Moment hierarchy for the mixed-spin (1, 1/2) Heisenberg model on a modulated kagome lattice, J = (−1, 0.8, 0.3)

Spins 1 (A sites) and 1/2 (B sites) sit on an infinite kagome lattice with a periodic pattern of couplings. Its 2D cell has twelve sites (A1 to A6, B1 to B6), and B5(1,−1) is B5 shifted by (1,−1) cells. Each cell's 24 bonds form three symmetry classes:
class 1, J₁ = −1: A1–A2, A1–A6, A2–A3, A3–A4, A4–A5, A5–A6 (making hexagons)
class 2, J₂ = 0.8: B1–B5(1,−1), B1–B6(0,−1), B2–B3(−1,0), B2–B4(0,−1), B3–B4(1,−1), B5–B6(−1,0) (making triangles)
class 3, J₃ = 0.3: A1–B2, A1–B5, A2–B1, A2–B2, A3–B1, A3–B3, A4–B3, A4–B6, A5–B4, A5–B6, A6–B4, A6–B5 (making dodecagons)
H = Σ J Sᵢ·Sⱼ counts each bond once, with ħ = 1. Bound the ground-state energy per site, e.

Bounds and proved ranges are rounded outwards (lower ends down, upper ends up). Gaps and percentages come from the printed numbers.

Let c₁, c₂, c₃ be the means of ⟨S·S⟩ over each class. Then e = −0.5 c₁ + 0.4 c₂ + 0.3 c₃. Adding angular momenta shows −c₁ ≥ −1 on a bond, 2c₂ + 2c₃ ≥ −2 on a four-arm star (B1, B6(0,−1), B5(1,−1), A2, A3) and 3c₂ ≥ −3/4 on a triangle (B1, B6(0,−1), B5(1,−1)). Multiplying by 0.5, 0.15 and 1/30 and summing gives e ≥ −0.8250.

Any state bounds e from above. These repeat a unit along the given cell vectors, perhaps with commuting or disjoint gates on top, so that interval arithmetic can evaluate them on the infinite lattice.
optimized unit | repeated by | e ≤
24 unentangled spins | (1,0) (1,−2) | −0.6833
24 spins with 48 commuting gates exp(−iθSᶻSᶻ), one a bond, in local axes | (1,0) (1,−2) | −0.7331
two 12-site clusters | (1,0) (1,−2) | −0.7251
two 12-site clusters joined by eight 3-site gates | (1,0) (1,−2) | −0.7351

The matrix ⟨P†Q⟩ over any list of operators is positive semidefinite in every state. A ground state averaged over symmetries keeps its energy, so entries can be equated under translations and 12 point operations, and many vanish or coincide by spin symmetries and time reversal. Optimizing over the remaining entries, or moments, is a semidefinite program, whose dual certificate is verified in interval arithmetic. Lists are centred on A1 and B1, with 1 included, and reach is the sum of an operator's sites' distances from the centre, in bonds. For example, with A1, A2, B2 as sites 0 to 2, the matrix's real part, summed over components, includes
P \ Q | S₀ | S₁ | S₂ | iS₀×S₁ | iS₀×S₂
S₀ | 2 | c₁ | c₃ | −c₁ | −c₃
S₁ | c₁ | 2 | c₃ | c₁ | 0
S₂ | c₃ | c₃ | 3/4 | 0 | c₃
iS₀×S₁ | −c₁ | c₁ | 0 | 4 − c₁ − ⟨(S₀·S₁)²⟩ | 2c₃ − Re⟨(S₀·S₁)(S₀·S₂)⟩
iS₀×S₂ | −c₃ | 0 | c₃ | 2c₃ − Re⟨(S₀·S₁)(S₀·S₂)⟩ | 1 − (1/2)c₃

rung | operators added (how many at each centre) | moments | e ≥ | relative gap to −0.7351 | uncertified c₁, c₂, c₃ | seconds
1 | Sᵢ to reach 1 (5+5) | 8 | −1.5175 | 106% | 2.00, −0.38, −1.22 | <0.1
2 | Sᵢ to reach 4 (45+45) | 99 | −1.5175 | 106% | 2.00, −0.38, −1.22 | <0.1
3 | Sᵢ·Sⱼ on bonds to reach 4 (18+18) | 163 | −1.3494 | 84% | 2.00, −0.25, −0.83 | <0.1
4 | Sᵢ×Sⱼ on bonds to reach 6 (44+44) | 489 | −0.7747 | 5.4% | 0.99, −0.25, −0.60 | 0.4
5 | rank-2 SᵢSⱼ on bonds to reach 4 (18+18) | 489 | −0.7747 | 5.4% | 0.99, −0.25, −0.60 | 0.4
6 | products of spins two steps apart to reach 2 (36+36) | 1013 | −0.7644 | 4.0% | 0.99, −0.21, −0.62 | 1
7 | three-spin products to reach 2 (24+24) | 1396 | −0.7609 | 3.5% | 0.99, −0.21, −0.62 | 2
8 | Sᵢ·Sⱼ on bonds to reach 5 (34+34); Sᵢ×Sⱼ on bonds to reach 8 (76+76); rank-2 SᵢSⱼ on bonds to reach 5 (34+34); products of spins two steps apart to reach 4 (114+114); three-spin products to reach 4 (88+88) | 4467 | −0.7584 | 3.2% | 0.99, −0.20, −0.61 | 34
Rank 2 is the symmetric traceless part of the tensor product, and pairs two steps apart get all three products. Three-spin products live on connected triples, as Sᵢ(Sⱼ·Sₖ) and Sᵢ·(Sⱼ×Sₖ). The levels of a bond require −c₁ ≥ −1, but rungs 1, 2 and 3 have −2.00, −2.00 and −2.00. Rung 4 has −0.99.

Starting from rung 7's −0.7609, each group of operators is either dropped or extended by one shell, and the extensions' gains were used to choose rung 8:
operators | e ≥ if dropped | next reach (how many) | moments | e ≥ if extended
Sᵢ | −0.7664 | 5 (67+67) | 1760 | −0.7608
Sᵢ·Sⱼ on bonds | −0.7613 | 5 (34+34) | 1548 | −0.7608
Sᵢ×Sⱼ on bonds | −0.7690 | 7 (64+64) | 1762 | −0.7604
rank-2 SᵢSⱼ on bonds | −0.7609 | 5 (34+34) | 1548 | −0.7609
products of spins two steps apart | −0.7648 | 3 (60+60) | 1694 | −0.7604
three-spin products | −0.7644 | 3 (56+56) | 1716 | −0.7599
Dropping Sᵢ×Sⱼ on bonds costs most, 0.0081 or 31% of that rung's gap. Of the extensions that were run, that of three-spin products gains most, 0.001 or 3.9% of that rung's gap. Adding Sᵢ·Sⱼ on bonds gained 0.1681 at first, but only 0.0004 of that is lost by dropping them now.

Rung 8 raises the −0.8250 worked out above to −0.7584, with a separate certificate that isn't printed. So −0.7584 ≤ e ≤ −0.7351, which is 0.0518 to 0.0751 below the unentangled state's −0.6833. Diagonalizing 12 sites with periods (1,0) (0,1) gives an uncertified −0.6717, which the upper bound rules out for the infinite lattice. Minimizing and maximizing a mean under rung 7 and e ≤ −0.7351 bounds it too.
symmetry-averaged mean | rung 8, uncertified | best trial state | proved range
c₁ | 0.986 | 0.984 | ≥ 0.914
c₂ | −0.204 | −0.195 | −0.250 to −0.102
c₃ | −0.612 | −0.551 | −0.708 to −0.453
S·S on A1–A3 (2 steps) | 0.965 | not run | ≥ 0.734
S·S on A1–B3(−1,0) (2 steps) | 0.238 | not run | −0.004 to 0.339
S·S on A1–A4 (3 steps) | 0.957 | not run | ≥ 0.601
S·S on A1–A4(−1,0) (3 steps) | −0.558 | not run | not run
S·S on A1–A4(0,−1) (4 steps) | −0.544 | not run | not run

At other values of J₂, rung 7 and a state with commuting gates, its repeating unit and angles chosen afresh for each row, give these bounds, beside the rung's uncertified means:
J₂ | e ≥ | e ≤ | relative gap | c₁ | c₂ | c₃ | S·S on A1–A3
0.2 | −0.7061 | −0.6860 | 2.9% | 0.98 | −0.14 | −0.67 | 0.95
0.4 | −0.7221 | −0.6993 | 3.3% | 0.98 | −0.17 | −0.65 | 0.96
0.6 | −0.7407 | −0.7153 | 3.6% | 0.98 | −0.20 | −0.63 | 0.96
1 | −0.7822 | −0.7523 | 4.0% | 0.99 | −0.22 | −0.60 | 0.97
1.2 | −0.8042 | −0.7724 | 4.1% | 0.99 | −0.22 | −0.59 | 0.97
1.6 | −0.8496 | −0.8145 | 4.3% | 0.99 | −0.23 | −0.57 | 0.97